Ground-state bootstrap of a loop of three Josephson junctions

Superconducting islands 1 and 2 and the ground, 0, are joined by the junctions 1–0, 1–2 (area 0.75, flux phase π/2) and 2–0 (area 0.5, two pairs at a time). A junction of the default area, 1, has capacitance C and Josephson energy 6, in units of e²/2C. H = 4nᵀc⁻¹n + V, where c is the capacitance matrix in units of C, nⱼ = −i ∂/∂φⱼ counts Cooper pairs, with no cut-off, and
  V = −6 cos φ₁ + 4.5 sin(φ₁ − φ₂) − 3 cos 2φ₂.
Bound the ground energy E₀ on both sides.

Bounds, including derived ones, are rounded outwards (lower ones down, upper ones up). Gaps and growth factors come from the printed numbers.

Here c = [1.75, −0.75; −0.75, 1.25], so the charging energy is (40n₁² + 48n₁n₂ + 56n₂²)/13. The ground state is invariant under (φ₁, φ₂) → (−φ₁, −φ₂ + π). For an angle θ, write i[H, θ] = 2κm with [θ, m] = i, and V′ = i[m, V]. The stationarity of m sin tθ is the recursion 2κt⟨m cos tθ m⟩ = ⟨V′ sin tθ⟩ − ½κt³⟨cos tθ⟩. For instance, at t = 1:
  θ = φ₁: κ = 40/13, m = n₁ + 0.6n₂, V′ = 6 sin φ₁ + 1.8 cos(φ₁ − φ₂) + 3.6 sin 2φ₂
    ⟨m cos θ m⟩ = (390 − 200⟨cos φ₁⟩ + 117⟨sin φ₂⟩ − 390⟨cos 2φ₁⟩ + 117⟨sin(2φ₁ − φ₂)⟩ − 234⟨cos(φ₁ + 2φ₂)⟩ + 234⟨cos(φ₁ − 2φ₂)⟩)/800
  θ = φ₁ − φ₂: κ = 48/13, m = (n₁ − 2n₂)/3, V′ = 2 sin φ₁ + 4.5 cos(φ₁ − φ₂) − 4 sin 2φ₂
    ⟨m cos θ m⟩ = (52⟨cos φ₂⟩ + 104⟨cos(φ₁ + φ₂)⟩ − 96⟨cos(φ₁ − φ₂)⟩ − 52⟨cos(2φ₁ − φ₂)⟩ + 117⟨sin(2φ₁ − 2φ₂)⟩ − 104⟨cos(φ₁ − 3φ₂)⟩)/384
  θ = 2φ₂: κ = 224/13, m = (3n₁ + 7n₂)/14, V′ = (9 sin φ₁ − 9 cos(φ₁ − φ₂) + 21 sin 2φ₂)/7
    ⟨m cos θ m⟩ = (273 − 117⟨sin(φ₁ + φ₂)⟩ − 1568⟨cos 2φ₂⟩ − 117⟨cos(φ₁ + 2φ₂)⟩ + 117⟨cos(φ₁ − 2φ₂)⟩ + 117⟨sin(φ₁ − 3φ₂)⟩ − 273⟨cos 4φ₂⟩)/6272

For a real periodic F, H is the local energy ε = (H exp F)/exp F plus a positive form in the operators ∂ⱼ − ∂ⱼF. Take
  F = 0.71 cos φ₁ − 0.5 sin(φ₁ − φ₂) + 0.15 cos 2φ₂
  ∂₁F = −0.71 sin φ₁ − 0.5 cos(φ₁ − φ₂)
  ∂₂F = 0.5 cos(φ₁ − φ₂) − 0.3 sin 2φ₂
  ε = (−9301 − 24800 cos φ₁ − 2840 sin φ₂ + 5041 cos 2φ₁ + 2400 sin(φ₁ + φ₂) + 17250 sin(φ₁ − φ₂) − 2700 cos 2φ₂ − 2840 sin(2φ₁ − φ₂) + 2556 cos(φ₁ + 2φ₂) − 2556 cos(φ₁ − 2φ₂) − 3000 cos(2φ₁ − 2φ₂) − 2400 sin(φ₁ − 3φ₂) + 1260 cos 4φ₂)/6500
A sum of squares proves ε ≥ −6.12, so E₀ ≥ −6.12. With more harmonics,
  F = 0.98 cos φ₁ − 0.02 sin φ₂ − 0.05 cos 2φ₁ − 0.69 sin(φ₁ − φ₂) + 0.13 cos 2φ₂ + 0.03 cos(2φ₁ − 2φ₂)
  ε = (−41031 − 43048 cos φ₁ − 15288 sin φ₂ + 13386 cos 2φ₁ + 7968 sin(φ₁ + φ₂) + 28653 sin(φ₁ − φ₂) − 12244 cos 2φ₂ − 4900 cos 3φ₁ + 60 sin(2φ₁ + φ₂) − 13416 sin(2φ₁ − φ₂) + 7644 cos(φ₁ + 2φ₂) − 8268 cos(φ₁ − 2φ₂) − 364 sin 3φ₂ + 250 cos 4φ₁ + 1380 sin(3φ₁ − φ₂) − 780 cos(2φ₁ + 2φ₂) − 6303 cos(2φ₁ − 2φ₂) − 7176 sin(φ₁ − 3φ₂) + 2366 cos 4φ₂ + 1176 cos(3φ₁ − 2φ₂) + 48 sin(2φ₁ − 3φ₂) − 120 cos(4φ₁ − 2φ₂) − 2484 sin(3φ₁ − 3φ₂) + 624 cos(2φ₁ − 4φ₂) + 108 cos(4φ₁ − 4φ₂))/16250
Now ε ≥ −5.67, so E₀ ≥ −5.67.

At level L, an operator O combines products of up to L of V's exponentials, and of up to L − 1 with one nⱼ. Every state has ⟨O†O⟩ ≥ 0, and the ground state is stationary and has ⟨O†[H, O]⟩ ≥ 0 too. The least and greatest ⟨H⟩ that they allow bound E₀, by exactly checked semidefinite duals. The gap is from the lower bound to the best trial energy, relative to the energy gained from V, −E₀ ≈ 5.13.

L | operators | lower, from ⟨O†O⟩ alone | lower | upper | gap | seconds
1 | 9 | −7.08 | −6.59 | none | 0.28 | 0.06
2 | 39 | −5.195 | −5.147 | −2.62 | 0.0035 | 0.5
3 | 103 | −5.1382 | −5.128873 | −4.43 | 7.6×10⁻⁶ | 11

Trial states give E₀ ≤ −4.17 (a product state) and E₀ ≤ −5.128834 (all |nⱼ| ≤ 15). With constraints left out at level 2:

restriction | lower | distance from the best trial energy grows by
⟨O†[H, O]⟩ ≥ 0 only at level 1, stationarity kept | −5.184 | ×3.0
no product of two exponentials | −5.40 | ×15
no new operator uses φ₁ | −5.33 | ×11
no new operator uses φ₁ − φ₂ | −5.29 | ×8.9
no new operator uses 2φ₂ | −5.217 | ×4.9

The constraints bound other means too. The last two columns are uncertified.

mean of | certified at level 2, with ⟨H⟩ ≤ the trial energy | an optimum of ⟨O†O⟩ ≥ 0 at level 1 | product state
cos φ₁ | [0.704, 0.724] | 0.77 | 0.78
sin(φ₁ − φ₂) | [−0.629, −0.590] | −0.74 | −0.32
cos 2φ₂ | [0.087, 0.107] | 0.45 | 0.060
n₁² | [0.576, 0.619] | 0.50 | 0.49
n₁n₂ | [−0.253, −0.213] | −0.20 | 0 within 10⁻⁴
n₂² | [0.258, 0.310] | 0.33 | 0.13

O = −0.9 sin φ₁ + cos(φ₁ − φ₂) + 0.1 sin 2φ₂ has zero mean, ⟨O[H, O]⟩ ≤ 2.86 and ⟨O²⟩ ≥ 0.764, so E₁ − E₀ ≤ 3.744 (diagonalization gives 2.837). Second-order perturbation theory gives −8.85, which is provably too low. The harmonic approximation min V + ½Σω, with min V ≈ −10.979 and ω ≈ 6.19, 10.29, gives −2.739, which is provably too high.